Order of two Bloch levels at M in a tetragonal lattice with space group P4̄m2

A particle in the infinite continuum has H = −∇² + V, with

V = −0.2 C₁ + 0.2 C₂ + 0.2 C₃
C₁ = cos x + cos y
C₂ = cos x cos z + cos y cos z
C₃ = cos x sin z − cos y sin z

The coordinates are the phases bᵢ·r of the cell's reciprocal basis, so ∇² = ∂x² + ∂y² + 1.5∂z², with energies in units of ħ²b₁²/2m. Reciprocal vectors G = (h, j, l) have integer entries, and |G|² = h² + j² + 1.5l².

At Bloch vector k = (1/2, 1/2, 0), sector A is even under (x, y, z) → (−y, −x, −z), and odd under (−x, y, z). Sector B is odd under (−x, y, z) and (−x, −y, z). Bound their lowest levels, E_A and E_B, and Δ = E_B − E_A.

Bounds are rounded outwards (lower ones down, upper ones up). Percentages and bounds on Δ come from the printed numbers.

Term by term V ≥ −(0.2×2 + 0.2×2 + 0.2×2) = −1.2, and subdividing the cell proves V ≥ v = −0.801.

Sector A has symmetrized waves of kinetic energy 0.5, 2, 2.5, …, of which eight are needed.

function | kinetic energy t | mean square
f₁ = sin(x/2) sin(y/2) | 0.5 | 1/4
f₂ = sin(x/2) sin(y/2) cos z | 2 | 1/8
f₃ = sin(3x/2) sin(y/2) + sin(x/2) sin(3y/2) | 2.5 | 1/2
f₄ = sin(3x/2) sin(y/2) cos z + sin(x/2) sin(3y/2) cos z | 4 | 1/4
f₅ = sin(3x/2) sin(y/2) sin z − sin(x/2) sin(3y/2) sin z | 4 | 1/4
f₆ = sin(x/2) sin(y/2) cos 2z | 6.5 | 1/8
f₇ = sin(3x/2) sin(y/2) cos 2z + sin(x/2) sin(3y/2) cos 2z | 8.5 | 1/4
f₈ = sin(3x/2) sin(y/2) sin 2z − sin(x/2) sin(3y/2) sin 2z | 8.5 | 1/4

C₁f₁ = −f₁ + (1/2) f₃
C₂f₁ = −f₂ + (1/2) f₄
C₃f₁ = (1/2) f₅
Vf₁ = 0.2 f₁ − 0.2 f₂ − 0.1 f₃ + 0.1 f₄ + 0.1 f₅
C₁f₂ = −f₂ + (1/2) f₄
C₂f₂ = −(1/2) f₁ + (1/4) f₃ − (1/2) f₆ + (1/4) f₇
C₃f₂ = (1/4) f₈
Vf₂ = −0.1 f₁ + 0.2 f₂ + 0.05 f₃ − 0.1 f₄ − 0.1 f₆ + 0.05 f₇ + 0.05 f₈

So f₁ has energy θ = 0.5 + 0.2 = 0.7, and squared couplings (after normalization) w₂ = 0.2²/2 = 0.02, w₃ = 0.1²×2 = 0.02, w₄ = 0.1² = 0.01 and w₅ = 0.1² = 0.01. Orthogonal to f₁ and f₂, H ≥ t + v ≥ 2.5 − 0.801 = 1.699. So E = 0.6629 is a lower bound if the Schur complement of H − E on f₁ and f₂ is nonnegative. Each other function lowers that by at most the product of its couplings over t + v − E, which leaves 1/4 × [[a, b], [b, c]], with
a = 0.0371 − 0.02/1.0361 − 0.02/2.5361 ≥ 0.00991
c = 0.76855 − 0.005/1.0361 − 0.01/2.5361 − 0.005/5.0361 − 0.005/7.0361 ≥ 0.75807
|b| = |−0.1 + 0.01/1.0361 + 0.01/2.5361| ≤ 0.08641
As a > 0 and ac ≥ b², E_A ≥ 0.6629. From above, f₁ + u f₂ has energy (0.7 − 0.2 u + 1.1 u²)/(1 + 0.5 u²), and u = 0.13 gives E_A ≤ 0.6868.

Sector B starts at t = 0.5, 2, 2, …, of which 13 are needed.

function | t | mean square
g₁ = sin(x/2) cos(y/2) | 0.5 | 1/4
g₂ = sin(x/2) cos(y/2) sin z | 2 | 1/8
g₃ = sin(3x/2) cos(y/2) | 2.5 | 1/4
g₄ = sin(x/2) cos(3y/2) | 2.5 | 1/4
g₅ = sin(3x/2) cos(y/2) sin z | 4 | 1/8
g₆ = sin(3x/2) cos(y/2) cos z | 4 | 1/8
g₇ = sin(x/2) cos(3y/2) sin z | 4 | 1/8
g₈ = sin(x/2) cos(3y/2) cos z | 4 | 1/8
g₉ = sin(x/2) cos(y/2) cos 2z | 6.5 | 1/8
g₁₀ = sin(3x/2) cos(y/2) sin 2z | 8.5 | 1/8
g₁₁ = sin(3x/2) cos(y/2) cos 2z | 8.5 | 1/8
g₁₂ = sin(x/2) cos(3y/2) sin 2z | 8.5 | 1/8
g₁₃ = sin(x/2) cos(3y/2) cos 2z | 8.5 | 1/8

C₁g₁ = (1/2) g₃ + (1/2) g₄
C₂g₁ = (1/2) g₆ + (1/2) g₈
C₃g₁ = −g₂ + (1/2) g₅ − (1/2) g₇
Vg₁ = −0.2 g₂ − 0.1 g₃ − 0.1 g₄ + 0.1 g₅ + 0.1 g₆ − 0.1 g₇ + 0.1 g₈
C₁g₂ = (1/2) g₅ + (1/2) g₇
C₂g₂ = (1/4) g₁₀ + (1/4) g₁₂
C₃g₂ = −(1/2) g₁ + (1/4) g₃ − (1/4) g₄ + (1/2) g₉ − (1/4) g₁₁ + (1/4) g₁₃
Vg₂ = −0.1 g₁ + 0.05 g₃ − 0.05 g₄ − 0.1 g₅ − 0.1 g₇ + 0.1 g₉ + 0.05 g₁₀ − 0.05 g₁₁ + 0.05 g₁₂ + 0.05 g₁₃

Here θ = 0.5, and w₂ = 0.2²/2 = 0.02, w₃ = 0.1² = 0.01, w₄ = 0.1² = 0.01, w₅ = 0.1²/2 = 0.005, w₆ = 0.1²/2 = 0.005, w₇ = 0.1²/2 = 0.005 and w₈ = 0.1²/2 = 0.005. Keeping g₁ and g₂, with E = 0.4633 below 2 − 0.801:
a = 0.0367 − 0.02/1.2357 − 0.02/2.7357 ≥ 0.0132
c = 0.76835 − 0.005/1.2357 − 0.01/2.7357 − 0.005/5.2357 − 0.005/7.2357 ≥ 0.759
b = −0.1
As a > 0 and ac ≥ b², E_B ≥ 0.4633. From above, g₁ + u g₂ has energy (0.5 − 0.2 u + u²)/(1 + 0.5 u²), and u = 0.13 gives E_B ≤ 0.4868.

So far −0.2235 ≤ Δ ≤ −0.1761, which already puts B lower. Now let P project on a sector's n functions of least kinetic energy, listed above or not. Ritz's upper bound ignores the rest. Schur's lower bound keeps the couplings to them, but lowers V to −0.801 among them. Aronszajn's lowers W = V + 0.801 ≥ 0 to WP(PWP)⁻¹PW, and also bounds the second level, which Temple's inequality needs.

sector | n | Ritz (upper) | Schur | Aronszajn | Temple | (upper − best lower)/splitting | time
A | 1 | 0.700 | 0.637 | 0.641 | 0.590 | 29% | 5 ms
A | 3 | 0.6778 | 0.6706 | 0.6707 | 0.6656 | 3.5% | 4 ms
A | 7 | 0.672561 | 0.672487 | 0.672487 | 0.672269 | 0.037% | 5 ms
A | 16 | 0.6725000 | 0.6724976 | 0.6724976 | 0.6724855 | 0.0012% | 5 ms
B | 1 | 0.500 | 0.450 | 0.452 | 0.414 | 24% | 4 ms
B | 3 | 0.487 | 0.463 | 0.464 | 0.453 | 11% | 4 ms
B | 9 | 0.47123 | 0.47109 | 0.47109 | 0.47075 | 0.070% | 4 ms
B | 20 | 0.471130 | 0.471108 | 0.471109 | 0.471024 | 0.010% | 6 ms
B | 47 | 0.47111092 | 0.47111089 | 0.47111089 | 0.47111076 | 1.5×10⁻⁵% | 9 ms

Hence −0.20138911 ≤ Δ ≤ −0.20138668, and B is lower. Among all the levels at this k (uncertified), E_A is band 4 and E_B is shared by bands 2 and 3.

First-order perturbation theory gives Δ = −0.2. Second order gives 0.7 − 0.02/1.5 − 0.02/2 − 0.02/3.5 ≈ 0.670952 for A, which is provably too low, by about 0.77% of |Δ|. For B it gives 0.5 − 0.02/1.5 − 0.02/2 − 0.02/3.5 ≈ 0.470952, which is provably too low, by about 0.079% of |Δ|.

Against E_A ≈ 0.6724979 (from a more precise calculation), at n = 7 the Ritz value, 0.6725603, is 0.0000624 too high and the Schur bound, 0.6724873, is 0.0000106 too low. The omitted part of the state has mean kinetic energy 7.3 and mean potential 0.17 (uncertified), where the bound assumes −0.801. Giving every omitted function the least of their kinetic energies, 6.5, makes the Schur bound 0.6724732, which multiplies its error by 2.3. Using the floor −1.2 instead makes the Schur bound 0.6724819, which multiplies its error by 1.5.